Eight pairs in 24 random-matrix levels, with a separable coupling

A grain has 24 twofold levels at ε₁, …, ε₂₄ = 0, 2.1, 2.3, 2.8, 4, 5.1, 6.2, 8.1, 8.8, 10.4, 11, 11.7, 13, 14, 14.8, 16.2, 17.3, 18.3, 18.6, 20, 20.6, 22.1, 22.6, 23. With b_i† creating a pair in level i and n_i = b_i†b_i = 0 or 1, H = Σ 2ε_i n_i − Σ G_ij b_i†b_j, where G_ij = 3.2·ij/576. Bound the lowest energy E of 16 electrons that are all paired (735,471 states).

Bounds are rounded outwards (lower ones down, upper ones up). Gaps come from the printed numbers.

The best single filling of eight levels gives E ≤ 61.2 − 17/15 ≤ 60.067. Second-order perturbation theory lowers that by 0.4²/1.31 + 0.444²/4.4 + 0.489²/5.48 + 1.07²/27.0 + … (128 terms) ≈ 1.582, to 58.485, which the bounds below show to be over E. ⟨H⟩ is linear in the positive matrix P_ij = ⟨b_i†b_j⟩ of trace 8, and a single pair's energies are ≥ −0.04, 2.92, 4.30, 4.96, …, so E ≥ 8·(−0.04) = −0.32. Yang's cap of 8·17/24 = 17/3 on P's eigenvalues gives E ≥ (17/3)·(−0.04) + (7/3)·2.92 ≥ 6.58.

Projected BCS gives E ≤ 40.455, a gain of 19.612 on the single filling, and gaps are shares of that. Minimizing ⟨H⟩ under more and more conditions that every state obeys (⪰ 0 marks a Gram matrix) gives lower bounds:
(1) P ⪰ 0, ⟨n_i⟩ ≤ 1 and Σ⟨n_i⟩ = 8 (300 moments, 0.2 s): E ≥ 19.055, gap 109%. This optimum has |P(1,2)| = 1.00, above √((1 − ⟨n₁⟩)(1 − ⟨n₂⟩)) = √((1 − 1.00)(1 − 1.00)), which (2) forbids.
(2) Holes, ⟨b_i b_j†⟩ ⪰ 0 (300 moments, 0.2 s): E ≥ 22.622, gap 91%.
(3) Positive density matrices for all 276 sets of two levels (576 moments, 1 s): E ≥ 22.622, no gain to these digits.
(4) ⟨n_i n_j⟩ ⪰ 0 and Σ_j ⟨n_i n_j⟩ = 8⟨n_i⟩ (576 moments, 0.9 s): E ≥ 40.097, gap 1.8%.
(5) The 48 matrices ⟨m b_i†b_j + (1 − m) b_j b_i†⟩ ⪰ 0, with m = n_k or 1 − n_k and i, j ≠ k (576 moments, 2 s): E ≥ 40.097, no gain to these digits.
At (5), dropping (2) gives 40.086, (3) gives 22.808 and (4) gives 25.571.

Some of the moments at some of these optima (uncertified), beside the trial states':
optimum | (1) | (2) | (4) | projected BCS
⟨n₁⟩ | 1.00 | 0.96 | 1.00 | 1.00
⟨n₅⟩ | 0.52 | 0.50 | 0.74 | 0.74
⟨n₆⟩ | 0.36 | 0.50 | 0.58 | 0.57
⟨n₇⟩ | 0.29 | 0.48 | 0.42 | 0.42
⟨n₈⟩ | 0.19 | 0.30 | 0.24 | 0.25
⟨n₉⟩ | 0.20 | 0.31 | 0.22 | 0.23
⟨n₁₀⟩ | 0.17 | 0.25 | 0.17 | 0.18
⟨n₁₁⟩ | 0.18 | 0.26 | 0.17 | 0.17
⟨n₁₂⟩ | 0.18 | 0.27 | 0.17 | 0.17
⟨n₂₄⟩ | 0.16 | 0.23 | 0.12 | 0.11
P(8,1) | 0.44 | 0.12 | 0.02 | 0.03
P(8,7) | 0.24 | 0.38 | 0.27 | 0.23
P(8,9) | 0.20 | 0.30 | 0.22 | 0.19
P(8,10) | 0.18 | 0.27 | 0.20 | 0.17
P(8,24) | 0.18 | 0.26 | 0.13 | 0.15
P's top eigenvalue | 8.00 | 7.10 | 3.36 | 3.35

So E is 40.097 to 40.455, with the lower bound from step (4), whose own certificate isn't printed. Other sectors are bounded by separate runs of step (5) and of the trial states. With levels 8 and 9 blocked by single electrons (energy 8.1 + 8.8) and seven pairs in the rest, the total is 51.393 to 51.662. Breaking that pair changes the energy by 10.938 to 11.565, against 0.7 without interaction. With levels 7 and 9 blocked by single electrons (energy 6.2 + 8.8) and seven pairs in the rest, the total is 50.096 to 50.373. Breaking that pair changes the energy by 9.641 to 10.276, against 2.6 without interaction.